Anticommuting sets for ten Pauli strings on four qubits

Each site has a spin ½ with Pauli matrices X, Y, Z, and a string is a product of these. Enclose the lowest eigenvalue E₀ of
  (a) H = 4Y₃ + 3X₁X₂ + X₁Y₄ − 4X₂Z₃ − 4X₂X₄ − 4Y₂Z₄ − Y₃Z₄ − 4X₁Z₂Z₄ − 3X₁X₃X₄ + Y₁X₃X₄
  (b) H = −4Y₃ + 4X₁X₂ + 3X₁Y₄ − 3X₂Z₃ − 3X₂X₄ − 4Y₂Z₄ + 4Y₃Z₄ + 4X₁Z₂Z₄ − 4X₁X₃X₄ − Y₁X₃X₄

Bounds are rounded outwards (lower ones down, upper ones up). Percentages come from the rounded numbers as printed.

(a) Giving each term its own lowest eigenvalue, E₀ ≥ −29. These terms anticommute:
  Y₃ with X₂Z₃, X₁X₃X₄, Y₁X₃X₄
  X₁X₂ with Y₂Z₄, X₁Z₂Z₄, Y₁X₃X₄
  X₁Y₄ with X₂X₄, Y₂Z₄, Y₃Z₄, X₁Z₂Z₄, X₁X₃X₄
  X₂Z₃ with Y₂Z₄, Y₃Z₄, X₁Z₂Z₄, X₁X₃X₄, Y₁X₃X₄
  X₂X₄ with Y₃Z₄
  Y₂Z₄ with X₁Z₂Z₄, X₁X₃X₄, Y₁X₃X₄
  X₁Z₂Z₄ with X₁X₃X₄
  X₁X₃X₄ with Y₁X₃X₄
A sum Σ aP of mutually anticommuting strings squares to Σ a², so it is at least −√(Σ a²). Splitting the terms into such groups,
  3X₁X₂ − 4X₁Z₂Z₄ − 4Y₂Z₄ ≥ −√(9 + 16 + 16) = −√41
  −4X₂Z₃ + 4Y₃ − 3X₁X₃X₄ + Y₁X₃X₄ ≥ −√(16 + 16 + 9 + 1) = −√42
  −4X₂X₄ − Y₃Z₄ + X₁Y₄ ≥ −√(16 + 1 + 1) = −3√2
and E₀ ≥ −3√2 − √41 − √42 ≥ −17.1266.

Putting a = ⟨P⟩ gives Σ⟨P⟩² ≤ 1 on any such set. These inequalities can be added with weights, even where the sets overlap. The weighted sets
  6 × {Y₃, X₂Z₃, X₁X₃X₄, Y₁X₃X₄}
  5 × {X₁X₂, Y₂Z₄, X₁Z₂Z₄}
  3 × {X₂Z₃, Y₂Z₄, X₁Z₂Z₄, X₁X₃X₄}
  5 × {X₁Y₄, X₂X₄, Y₃Z₄}
add up to 6⟨Y₃⟩² + 5⟨X₁X₂⟩² + 5⟨X₁Y₄⟩² + 9⟨X₂Z₃⟩² + 5⟨X₂X₄⟩² + 8⟨Y₂Z₄⟩² + 5⟨Y₃Z₄⟩² + 8⟨X₁Z₂Z₄⟩² + 9⟨X₁X₃X₄⟩² + 6⟨Y₁X₃X₄⟩² ≤ 19. By Cauchy–Schwarz, with each squared coupling divided by its coefficient in that sum,
  ⟨H⟩² ≤ 19·(16/6 + 9/5 + 1/5 + 16/9 + 16/5 + 16/8 + 1/5 + 16/8 + 9/9 + 1/6) = 25669/90,
so E₀ ≥ −16.8882.

For an upper bound, take these blocks side by side (unnormalized, with Z = 1 on ↑):
  (1 − 2i)|↑↑⟩ − 4|↑↓⟩ + (1 − 2i)|↓↑⟩ − 4|↓↓⟩ on sites 1 and 3, with ⟨X₁⟩ = 1, ⟨Y₃⟩ = −16/21, ⟨Z₃⟩ = −11/21, ⟨X₁X₃⟩ = −8/21, ⟨Y₁X₃⟩ = 0
  (5 − i)|↑↑⟩ + (−3 + 2i)|↑↓⟩ + (−2 + 2i)|↓↑⟩ + 6|↓↓⟩ on sites 2 and 4, with ⟨X₂⟩ = −60/83, ⟨X₄⟩ = −58/83, ⟨Y₄⟩ = −10/83, ⟨Z₄⟩ = −15/83, ⟨X₂X₄⟩ = 80/83, ⟨Y₂Z₄⟩ = 40/83, ⟨Z₂Z₄⟩ = 41/83
A term's mean is the product of its parts' means in the blocks. This gives ⟨H⟩ = 4·(−16/21) + 3·(−60/83) − 10/83 − 4·(−60/83)·(−11/21) − 4·(80/83) − 4·(40/83) − (−16/21)·(−15/83) − 4·(41/83) − 3·(−8/21)·(−58/83) ≤ −15.5467.

Hence −16.8882 ≤ E₀ ≤ −15.5467, a gap of 8.6% of the trial energy's depth below the spectrum's mean (at 0). Numerically (uncertified) E₀ ≈ −16.2869, so the upper bound has 55% of the slack. In the numerical ground state the sets have Σ⟨P⟩² ≈ 0.96, 0.92, 0.85, 0.99. Equality in the bound would need, among other things, ⟨Y₂Z₄⟩ ≈ 0.56, ⟨X₂Z₃⟩ ≈ 0.50 and ⟨X₁X₂⟩ ≈ −0.68, where that state has 0.49, 0.44 and −0.62.

(b) Term by term, E₀ ≥ −34. Grouping the terms,
  4X₁X₂ + 4X₁Z₂Z₄ − 4Y₂Z₄ ≥ −√(16 + 16 + 16) = −4√3
  −3X₂Z₃ − 4Y₃ − 4X₁X₃X₄ − Y₁X₃X₄ ≥ −√(9 + 16 + 16 + 1) = −√42
  −3X₂X₄ + 4Y₃Z₄ + 3X₁Y₄ ≥ −√(9 + 16 + 9) = −√34
and E₀ ≥ −4√3 − √34 − √42 ≥ −19.2399.

The weighted sets
  5 × {Y₃, X₂Z₃, X₁X₃X₄, Y₁X₃X₄}
  5 × {X₁X₂, Y₂Z₄, X₁Z₂Z₄}
  1 × {X₂Z₃, Y₂Z₄, X₁Z₂Z₄, X₁X₃X₄}
  5 × {X₁Y₄, X₂X₄, Y₃Z₄}
  1 × {X₁Y₄, Y₂Z₄, X₁Z₂Z₄, X₁X₃X₄}
add up to 5⟨Y₃⟩² + 5⟨X₁X₂⟩² + 6⟨X₁Y₄⟩² + 6⟨X₂Z₃⟩² + 5⟨X₂X₄⟩² + 7⟨Y₂Z₄⟩² + 5⟨Y₃Z₄⟩² + 7⟨X₁Z₂Z₄⟩² + 7⟨X₁X₃X₄⟩² + 5⟨Y₁X₃X₄⟩² ≤ 17. By Cauchy–Schwarz,
  ⟨H⟩² ≤ 17·(16/5 + 16/5 + 9/6 + 9/6 + 9/5 + 16/7 + 16/5 + 16/7 + 16/7 + 1/5) = 12767/35,
so E₀ ≥ −19.0990.

For an upper bound, take these blocks side by side:
  |↑⟩ + |↓⟩ on site 1, with ⟨X₁⟩ = 1, ⟨Y₁⟩ = 0
  (2 + i)|↑↑↑⟩ + (−1 − 6i)|↑↑↓⟩ + (−2 − i)|↑↓↑⟩ + 7|↑↓↓⟩ + (−2 − 2i)|↓↑↑⟩ + (−2 + 2i)|↓↑↓⟩ + 3|↓↓↑⟩ + (−4 − 3i)|↓↓↓⟩ on sites 2, 3 and 4, with ⟨X₂⟩ = ⟨Y₃Z₄⟩ = −50/73, ⟨Y₃⟩ = 62/73, ⟨Y₄⟩ = −21/73, ⟨X₂Z₃⟩ = 18/73, ⟨X₂X₄⟩ = 44/73, ⟨Y₂Z₄⟩ = 36/73, ⟨Z₂Z₄⟩ = −30/73, ⟨X₃X₄⟩ = 30/73
This gives ⟨H⟩ = −4·(62/73) + 4·(−50/73) + 3·(−21/73) − 3·(18/73) − 3·(44/73) − 4·(36/73) + 4·(−50/73) + 4·(−30/73) − 4·(30/73) = −1281/73 ≤ −17.5479.

Hence −19.0990 ≤ E₀ ≤ −17.5479, a gap of 8.8% of the trial energy's depth below the spectrum's mean (at 0). Numerically E₀ ≈ −18.2606, so the lower bound has 54% of the slack. In the ground state the sets have Σ⟨P⟩² ≈ 0.93, 0.93, 0.75, 0.97, 0.77. Equality in the bound would need, among other things, ⟨Y₂Z₄⟩ ≈ 0.51, ⟨X₂Z₃⟩ ≈ 0.45 and ⟨X₁Z₂Z₄⟩ ≈ −0.51, where that state has 0.43, 0.35 and −0.45.